Thermal correlation of the spin-½ XY model on the CdSO₄ net with two types of bond at T = 10

The infinite CdSO₄ net has sites A and B in each cell (x,y,z). With a bare letter meaning cell 0, the bonds of type 1 are the translates of A–A(0,1,0), A–B and B–B(1,0,0); those of type 2 are the translates of A–B(0,0,−1). Each site has Pauli matrices X, Y, Z, and H is the sum of −XᵢXⱼ − YᵢYⱼ over bonds of type 1 and (1/2) XᵢXⱼ + (1/2) YᵢYⱼ over bonds of type 2. Bound ⟨X₁X₂⟩, where spin 1 is on A and spin 2 is on A(0,1,0), in any equilibrium state at temperature T = 10 that has all of H's symmetries.

Bounds are rounded outwards (lower ones down, upper ones up), unless marked "about". Gaps come from the printed numbers.

In equilibrium no local operator a can lower the free energy, which gives the energy–entropy balance ⟨a†[H,a]⟩/T ≥ ⟨a†a⟩ ln(⟨a†a⟩/⟨aa†⟩). The right side is convex, and so at least its tangent (1 + t)⟨a†a⟩ − c⟨aa†⟩ whenever c ≥ eᵗ.

Number the nearby sites 3 = A(0,−1,0), 4 = B, 5 = B(0,0,−1), 6 = A(0,2,0), 7 = B(0,1,0), 8 = B(0,1,−1). Then [H, X₁] = 2iZ₁Y₂ + 2iZ₁Y₃ + 2iZ₁Y₄ − iZ₁Y₅ and [H, Z₁] = 2iY₁X₂ + 2iY₁X₃ − 2iX₁Y₂ − 2iX₁Y₃ + 2iY₁X₄ − 2iX₁Y₄ − iY₁X₅ + iX₁Y₅, and so on. Symmetry, with complex conjugation, reduces the averages needed below to m₁ = ⟨X₁X₂⟩, m₂ = ⟨Z₁Z₂⟩, m₃ = ⟨X₁X₄⟩, m₄ = ⟨X₁X₅⟩, m₅ = ⟨X₂X₃⟩, m₆ = ⟨X₂X₄⟩ and m₇ = ⟨X₂X₅⟩. Each inequality is scaled to whole numbers.

For a lower bound:
a = X₂ + X₁ − iY₁Z₂ − iZ₁Y₂ has ⟨a†a⟩ = 4 + 4m₂, ⟨aa†⟩ = 4 + 8m₁ − 4m₂ and ⟨a†[H,a]⟩ = −8 + 16m₁ − 8m₂ + 16m₃ − 8m₄, and with t = 1/4, c = 9/7 gives −23 + 416m₁ − 383m₂ + 56m₃ − 28m₄ ≥ 0.
a = Z₂ − iX₁Y₂ + iY₁X₂ − Z₁ has ⟨a†a⟩ = 4 − 8m₁ − 4m₂, ⟨aa†⟩ = 4 + 8m₁ − 4m₂ and ⟨a†[H,a]⟩ = −16 + 48m₁ + 16m₂ + 16m₃ − 8m₄ − 16m₅ − 16m₆ + 8m₇, and with t = 1/2, c = 5/3 gives −7 + 226m₁ + 7m₂ + 12m₃ − 6m₄ − 12m₅ − 12m₆ + 6m₇ ≥ 0.
The positive operator (1 − X₂X₅)(1 + X₁X₅) gives 1 − m₁ + m₄ − m₇ ≥ 0.
The positive operator (1 + X₂X₄)(1 − X₁X₄) gives 1 − m₁ − m₃ + m₆ ≥ 0.
Added with weights 1, 41, 244, 487, these make 421 + 8951m₁ − 96m₂ + 61m₃ − 30m₄ − 492m₅ − 5m₆ + 2m₇ ≥ 0. As no m exceeds 1 in size, m₁ ≥ −1107/8951, about −0.124.

For an upper bound:
a = X₂ + X₁ + iY₁Z₂ + iZ₁Y₂ has ⟨a†a⟩ = 4 + 8m₁ − 4m₂, ⟨aa†⟩ = 4 + 4m₂ and ⟨a†[H,a]⟩ = 8 + 32m₁ − 8m₂ + 16m₃ − 8m₄ + 16m₅ + 16m₆ − 8m₇, and with t = 1, c = 11/4 gives 19 − 64m₁ + 91m₂ + 8m₃ − 4m₄ + 8m₅ + 8m₆ − 4m₇ ≥ 0.
a = Z₂ + iX₁Y₂ − iY₁X₂ − Z₁ has ⟨a†a⟩ = 4 + 8m₁ − 4m₂, ⟨aa†⟩ = 4 − 8m₁ − 4m₂ and ⟨a†[H,a]⟩ = 16 + 48m₁ − 16m₂ + 16m₃ − 8m₄ + 16m₅ + 16m₆ − 8m₇, and with t = 1, c = 11/4 gives 23 − 166m₁ − 23m₂ + 8m₃ − 4m₄ + 8m₅ + 8m₆ − 4m₇ ≥ 0.
The positive operator (1 − X₂X₄)(1 − X₁X₄) gives 1 + m₁ − m₃ − m₆ ≥ 0.
Added with weights 1, 4, 36, these make 147 − 692m₁ − m₂ + 4m₃ − 20m₄ + 40m₅ + 4m₆ − 20m₇ ≥ 0. As no m exceeds 1 in size, m₁ ≤ 59/173, about 0.341.

Imposing this for every a on k connected sites, at 12 equally spaced t up to ±0.55, with stationarity and positive density matrices on k + 1 sites, is a semidefinite program. Gaps are relative to a 14-site cluster's uncertified 0.098.
k | shapes of k sites | unknown averages | m₁ ≥ | m₁ ≤ | gap | time
1 | 1 | 6 | −0.752 | 1.000 | 1788% | 0.1 s
2 | 3 | 14 | 0.050 | 0.163 | 115% | 0.3 s
3 | 4 | 179 | 0.070 | 0.136 | 67% | 4 s

At k = 3, the range is [−0.708, 0.708] without the balance inequalities, [0.067, 0.287] with only the negative t, [0.061, 0.137] with only the positive t, and [0.070, 0.140] with four t up to ±0.45. Leaving out stationarity changes neither end by as much as 0.001. At other temperatures, with the t spaced to suit, it is [0.023, 0.027] at T = 40, [0.043, 0.058] at T = 20, [0.085, 0.371] at T = 5 and [0.044, 0.675] at T = 5/2.